Weighted clusters for the spin-1/2 Heisenberg model on a partly triangle-decorated hyperhoneycomb lattice, J = (1, 1, 1)

Spins 1/2 sit on the infinite hyperhoneycomb lattice with an extra site joined to both ends of each bond of one kind. Its 3D cell has eight sites (A1 to A4, B1 to B4), and A4(0,0,1) is A4 shifted by (0,0,1) cells. Each cell's 14 bonds form three symmetry classes:
class 1, J₁ = 1: A1–A2, A3–A4(0,0,1) (original bonds, making dimers)
class 2, J₂ = 1: A1–A4, A1–A4(0,1,0), A2–A3, A2–A3(−1,0,0) (original bonds, making chains)
class 3, J₃ = 1: A1–B1, A1–B2, A2–B3, A2–B4(−1,0,0), A3–B3, A3–B4, A4–B1(0,−1,0), A4–B2 (making chains)
H = Σ J Sᵢ·Sⱼ counts each bond once, with ħ = 1. Bound the ground-state energy per site, e.

Bounds are rounded outwards (lower ones down, upper ones up), and a tiny safety margin can shift even round values. Unless stated otherwise, gaps and percentages come from the printed numbers.

Let c₁, c₂, c₃ be the means of ⟨S·S⟩ over each class. Then e = 0.25 c₁ + 0.5 c₂ + c₃. Adding angular momenta shows c₁ ≥ −3/4 on a bond and c₂ + 2c₃ ≥ −3/4 on a triangle (A1, A4, B2). Multiplying by 0.25 and 0.5 and summing gives e ≥ −0.5625.

Any state bounds e from above. These repeat a unit along the given cell vectors, perhaps with commuting or disjoint gates on top, so that interval arithmetic can evaluate them on the infinite lattice.
optimized unit | repeated by | e ≤
eight unentangled spins | (1,0,0) (0,1,0) (0,0,1) | −0.25 + 10⁻⁶
eight spins with 14 commuting gates exp(−iθSᶻSᶻ), one a bond, in local axes | (1,0,0) (0,1,0) (0,0,1) | −0.3767
one 16-site cluster | (1,1,0) (1,0,−1) (1,−1,0) | −0.3876
two 12-site clusters joined by five 4-site gates | (1,2,0) (1,−1,0) (0,1,−1) | −0.4042

For Anderson's cluster bound, spread one cell's total couplings, 2 for c₁, 4 for c₂ and 8 for c₃, over the matching terms in a cluster, to make an operator W. Averaged over its symmetry copies, ⟨W⟩ = 8e in the ground state, so e ≥ λ/8 for its lowest eigenvalue λ. The weights can be tuned, and other terms added with weights that cancel over equivalent places, since neither changes that average. These are six of 50 clusters tried with tuned weights, each the best trade-off of bound and simplicity in its size range, except V, picked as a weaker contrast:
I, A1 with its five neighbours: A1, A2, B1, B2, A4, A4(0,1,0)
II, a class-3 bond with its four neighbours and two further sites: A1, B1, A4(0,1,0), B2, A4, A2, B2(0,1,0), A3(0,1,−1)
III, B1 with its two neighbours and eight further sites: B1, A1, A4(0,1,0), B2, B2(0,1,0), A4, A1(0,1,0), A2, A3(0,1,−1), A2(0,1,0), A3(0,0,−1)
IV, a class-3 bond with its four neighbours and seven further sites: A1, B1, A4(0,1,0), B2, A4, A2, B2(0,1,0), A1(0,1,0), A3(0,1,−1), B3, B4(−1,0,0), A3, A3(−1,0,0)
V, B1 with its two neighbours and ten further sites: B1, A1, A4(0,1,0), B2, B2(0,1,0), A4, A1(0,1,0), A2, A3(0,1,−1), A1(0,−1,0), A4(0,2,0), B2(0,−1,0), B2(0,2,0)
VI, A1 with its five neighbours and ten further sites: A1, A2, B1, B2, A4, A4(0,1,0), B3, B4(−1,0,0), A3, A3(−1,0,0), B1(0,−1,0), B2(0,1,0), A1(0,1,0), A1(0,−1,0), A3(0,0,−1), A3(0,1,−1)

The table has certified lower bounds on e, with the number of free weights in brackets. The gap is from a row's best bound to the best trial state's energy, relative to that energy's magnitude, 0.4042.
cluster | sites | bonds by class | equal weights | tuned weights | added pair terms | added four-site terms | gap | seconds
I | 6 | 1+2+4 | −0.5626 | −0.4456 (1) | none free | none free | 10% | <0.1
II | 8 | 2+2+5 | −0.5084 | −0.4448 (6) | −0.4434 (15) | −0.4411 (83) | 9.1% | 0.3
III | 11 | 4+3+6 | −0.4657 | −0.4420 (4) | −0.4414 (12) | −0.4400 (111) | 8.9% | 18
IV | 13 | 2+5+10 | −0.5193 | −0.4373 (11) | −0.4337 (35) | not run | 7.3% | 4
V | 13 | 2+5+8 | −0.6301 | −0.4420 (5) | −0.4417 (17) | not run | 9.3% | 4
VI | 16 | 3+6+12 | −0.4999 | −0.4347 (8) | −0.4325 (25) | not run | 7.0% | 28
On VI, tuned weights close 68% of the gap from −0.4999 and added pair terms 2.3%. The 11 sites of III beat the 13 of V by 0.0017.

Number the sites of IV from 1 to 13. Each row's terms share its weight evenly.
for | terms | equal weight | mean in a ground state of that W | tuned weight
c₁ | 1–6 | 1 | −0.660 | 1.444
c₁ | 3–9 | 1 | −0.660 | 0.556
c₂ | 1–3 | 0.8 | −0.054 | 1.485
c₂ | 1–5 | 0.8 | 0.000 | 0.778
c₂ | 3–8 | 0.8 | 0.000 | 0.55
c₂ | 6–12, 6–13 | 1.6 | 0.000 | 1.187
c₃ | 1–2 | 0.8 | −0.244 | 1.595
c₃ | 1–4 | 0.8 | 0.000 | 1.146
c₃ | 2–3 | 0.8 | −0.244 | 1.388
c₃ | 3–7 | 0.8 | 0.000 | 0.787
c₃ | 4–5 | 0.8 | −0.750 | 0.505
c₃ | 6–10, 6–11 | 1.6 | 0.000 | 1.563
c₃ | 7–8 | 0.8 | −0.750 | 0.328
c₃ | 10–12, 11–13 | 1.6 | −0.750 | 0.688
Equal weights let c₃ be −0.750 on 4–5 but 0.000 on the equivalent 3–7. Tuning gives these two terms the weights 0.51 and 0.79, and both means become −0.340 in a mixture of the tuned W's lowest states. For total Sᶻ = 1/2, 3/2, 5/2, 7/2, 9/2, W's lowest levels are −3.4978, −3.4975, −3.4391, −3.2973, −2.3578, and no other sector goes below the least of them. With these rounded weights, interval Cholesky factorization proves W ≥ −3.4979, so e ≥ −0.4373.

That optimum still tells apart operators that the lattice makes equivalent. Added terms equalize the sets (a), (b) and (c) in turn, each the best of up to four tried, using twelve of the 24 further free weights.
set | added terms | mean just before its turn | weight
(a) | S·S on 1–7 | −0.008 | 0.068
(a) | S·S on 2–5 | −0.107 | −0.064
(a) | S·S on 2–8 | −0.051 | −0.016
(a) | S·S on 3–4 | −0.045 | 0.05
(a) | S·S on 10–13, 11–12 | −0.178 | −0.038
(b) | S·S on 1–10, 1–11 | 0.159 | −0.094
(b) | S·S on 2–6 | 0.155 | −0.111
(b) | S·S on 2–9 | 0.150 | −0.334
(b) | S·S on 4–6 | 0.161 | 0.352
(b) | S·S on 7–9 | 0.193 | 0.187
(c) | S·S on 1–9 | −0.019 | −0.244
(c) | S·S on 1–12, 1–13 | −0.003 | 0.006
(c) | S·S on 3–6 | −0.007 | −0.051
(c) | S·S on 5–6 | 0.010 | 0.243
(c) | S·S on 8–9 | 0.013 | 0.046
The 14 earlier weights are now 1.614, 0.386, 1.448, 0.789, 0.336, 1.427, 1.601, 1.115, 1.28, 0.562, 0.424, 2.037, 0.159, 0.822. With this rounding, W ≥ −3.4845, so e ≥ −0.4356, a gain of 0.0017. With unrounded weights, the three steps bring 48.4%, 19.1% and 32.5% of the gain. The table's −0.4337 comes from a separate certificate, with all 35 free weights tuned to seven decimals.

The best lower bound is the table's entry for VI with added pair terms, whose certificate isn't printed. So −0.4325 ≤ e ≤ −0.4042, which is 0.1542 to 0.1825 below the unentangled state's −0.25. Diagonalizing 16 sites with periods (1,1,0) (1,0,−1) (1,−1,0) gives an uncertified −0.4333, which the lower bound rules out for the infinite lattice.
uncertified mean | optimum of cluster VI | best trial state | difference × coefficient in e
c₁ | −0.3933 | −0.3113 | 0.0205
c₂ | 0.0079 | 0.0688 | 0.0305
c₃ | −0.3381 | −0.3608 | −0.0227
The last column adds up to 0.0283, which is cluster VI's gap.

Retuning cluster IV, without added terms, at other values of J₂ gives these bounds, beside its uncertified means:
J₂ | e ≥ | c₁ | c₂ | c₃
0.25 | −0.4803 | −0.30 | 0.18 | −0.43
0.5 | −0.4599 | −0.33 | 0.15 | −0.41
0.75 | −0.4441 | −0.36 | 0.10 | −0.39
1.25 | −0.4467 | −0.37 | −0.15 | −0.26
1.5 | −0.4747 | −0.32 | −0.30 | −0.17
2 | −0.5688 | −0.21 | −0.42 | −0.10
Used as a trial state at another J₂, the original ground state has energy e + (0.5 c₂)(J₂ − 1), which can't be below that row's bound. Since e ≤ −0.4042, J₂ = 1.5 gives c₂ ≥ (−0.4747 + 0.4042)/0.25 ≥ −0.282 and J₂ = 0.25 gives c₂ ≤ (−0.4803 + 0.4042)/(−0.375) ≤ 0.203.